A particle in a polyiamond of 33 triangles

·· ·· ·· ·· ▲A ▼B ▲C ▼D ·· ·· ··
·· ▲E ·· ·· ▼F ▲G ▼H ▲I ▼J ▲K ··
·· ▼L ▲M ▼N ▲O ▼P ▲Q ▼R ▲S ▼T ▲U
▼V ▲W ▼X ▲Y ▼Z ▲a ▼b ▲c ▼d ·· ··
·· ·· ·· ·· ·· ·· ▲e ▼f ▲g ·· ··

These equilateral triangles of side 1 are joined along their common edges. Bound the lowest eigenvalue λ₁ of the continuum −∇² with hard walls. Then enclose the next levels.

Bounds are rounded outwards (lower ones down, upper ones up), and the tabulated levels μ are rounded down. Gaps and ratios come from the printed bounds.

The area is 33√3/4, so Faber–Krahn gives λ₁ ≥ 1.271. Along the three lattice directions, chord lengths ℓ are at most (5, 5, 4) in P and c; (5, 4, 4) in S and d; (5, 5, 3) in Q and b. Each chord costs at least π²/ℓ², |∇ψ|² is 2/3 of the three squared derivatives' sum, and no triangle, listed or not, has a smaller Σ1/ℓ² than the first, so λ₁ ≥ (2π²/3)(1/25 + 1/25 + 1/16) ≥ 0.9376.

Crouzeix–Raviart functions are linear on each triangle and match only at edge midpoints. Their lowest level μ obeys μu = 16u − 4s, where s sums u over the other edges of an edge's two triangles. By Collatz–Wielandt, the largest s/u for any positive u on the 38 inner edges bounds μ from below:

edge | u | s | s/u ≤
AB | 11 | 15 + 22 = 37 | 3.364
AF | 15 | 11 + 42 = 53 | 3.534
BC | 22 | 11 + 20 + 47 = 78 | 3.546
CD | 20 | 22 + 47 = 69 | 3.450
CH | 47 | 22 + 20 + 62 + 62 = 166 | 3.532
EL | 3 | 10 | 3.334
FG | 42 | 15 + 62 + 70 = 147 | 3.500
GH | 62 | 47 + 42 + 70 + 62 = 221 | 3.565
GP | 70 | 42 + 62 + 65 + 81 = 250 | 3.572
HI | 62 | 47 + 62 + 42 + 70 = 221 | 3.565
IJ | 42 | 62 + 70 + 18 = 150 | 3.572
IR | 70 | 62 + 42 + 81 + 65 = 250 | 3.572
JK | 18 | 42 + 22 = 64 | 3.556
KT | 22 | 18 + 41 + 18 = 77 | 3.500
LM | 10 | 3 + 17 + 14 = 34 | 3.400
MN | 17 | 10 + 14 + 36 = 60 | 3.530
MX | 14 | 10 + 17 + 9 + 14 = 50 | 3.572
NO | 36 | 17 + 65 + 45 = 127 | 3.528
OP | 65 | 70 + 36 + 45 + 81 = 232 | 3.570
OZ | 45 | 36 + 65 + 26 + 33 = 160 | 3.556
PQ | 81 | 70 + 65 + 81 + 73 = 289 | 3.568
QR | 81 | 70 + 81 + 73 + 65 = 289 | 3.568
Qb | 73 | 81 + 81 + 45 + 52 = 259 | 3.548
RS | 65 | 70 + 81 + 41 + 40 = 232 | 3.570
ST | 41 | 22 + 65 + 40 + 18 = 145 | 3.537
Sd | 40 | 65 + 41 + 35 = 141 | 3.525
TU | 18 | 22 + 41 = 63 | 3.500
VW | 3 | 9 | 3.000
WX | 9 | 14 + 3 + 14 = 31 | 3.445
XY | 14 | 14 + 9 + 26 = 49 | 3.500
YZ | 26 | 45 + 14 + 33 = 92 | 3.539
Za | 33 | 45 + 26 + 45 = 116 | 3.516
ab | 45 | 73 + 33 + 52 = 158 | 3.512
bc | 52 | 73 + 45 + 35 + 32 = 185 | 3.558
cd | 35 | 40 + 52 + 32 = 124 | 3.543
cf | 32 | 52 + 35 + 13 + 13 = 113 | 3.532
ef | 13 | 32 + 13 = 45 | 3.462
fg | 13 | 32 + 13 = 45 | 3.462

So μ ≥ 16 − 4×25/7 = 12/7, from GP, IJ, IR and MX. Liu's bound 1/λ₁ ≤ 1/μ + (0.1893h)² allows for what such functions miss on triangles of side h. With h = 1 it gives λ₁ ≥ 1.615. From above, take a continuous piecewise linear ψ with these values on the lattice with h = 1/2, where dots lie on the wall:

                     ·   ·   ·   ·   ·
                   ·   3   4   2   ·
         ·       ·   3   7   8   ·   ·   ·
       ·   ·       ·   7  13  13   9   5   ·
     ·   0   ·   ·   ·  13  18  17  12   6   ·
       ·   1   3   6  12  19  20  16   9   3   ·
 ·   ·   ·   3   6  10  15  17  16   9   ·   ·   ·
   ·   0   1   3   5   8  10  11   8   ·
     ·   ·   ·   ·   ·   ·   ·   4   ·
                           ·   1   1   ·
                         ·   ·   ·   ·   ·

With Σψ² = 4301 and Σψψ′ = 11079 over neighbouring pairs, λ₁ ≤ 32(12903 − 11079)/(12903 + 11079) ≤ 2.434. On finer meshes, the same two methods give:

h | edges | μ | lower | upper | gap/upper | time
1/2 | 175 | 2.0127 | 1.977 | 2.424 | 18% | 20 ms
1/4 | 746 | 2.111 | 2.101 | 2.269 | 7.4% | 40 ms
1/8 | 3076 | 2.152 | 2.149 | 2.216 | 3.0% | 90 ms
1/16 | 12488 | 2.169 | 2.168 | 2.196 | 1.3% | 1.6 s (also bounding λ₂ to λ₉)

The finest mesh also proves λ₂ ≥ ρ = 4.42. For a normalized trial state u of energy Λ < ρ and a field σ with div σ = −Λu, let η² = ∫|σ − ∇u|². Lehmann–Goerisch gives 1/λ₁ ≤ 1/Λ + ρη²/(Λ²(ρ − Λ)).

degree | triangles | η² | lower | upper Λ | gap/upper | time
2 | 132 | 0.050 | 2.121 | 2.217 | 4.3% | 30 ms
4 | 132 | 0.013 | 2.164 | 2.1902 | 1.2% | 40 ms
2 | 280, graded | 0.0068 | 2.174 | 2.1881 | 0.64% | 30 ms
4 | 428, graded | 6.1×10⁻⁵ | 2.18208 | 2.18221 | 0.0060% | 0.1 s

With λ₆ ≥ 9.57 and five trial states of degree 4, the matrix form of the same bound gives:

level | Liu, h = 1/16 | lower | upper | upper over λ₁'s
2 | 4.425 | 4.44194 | 4.44220 | 2.04
3 | 4.988 | 5.01328 | 5.01372 | 2.30
4 | 6.383 | 6.41236 | 6.41302 | 2.94
5 | 7.965 | 8.0074 | 8.0094 | 3.67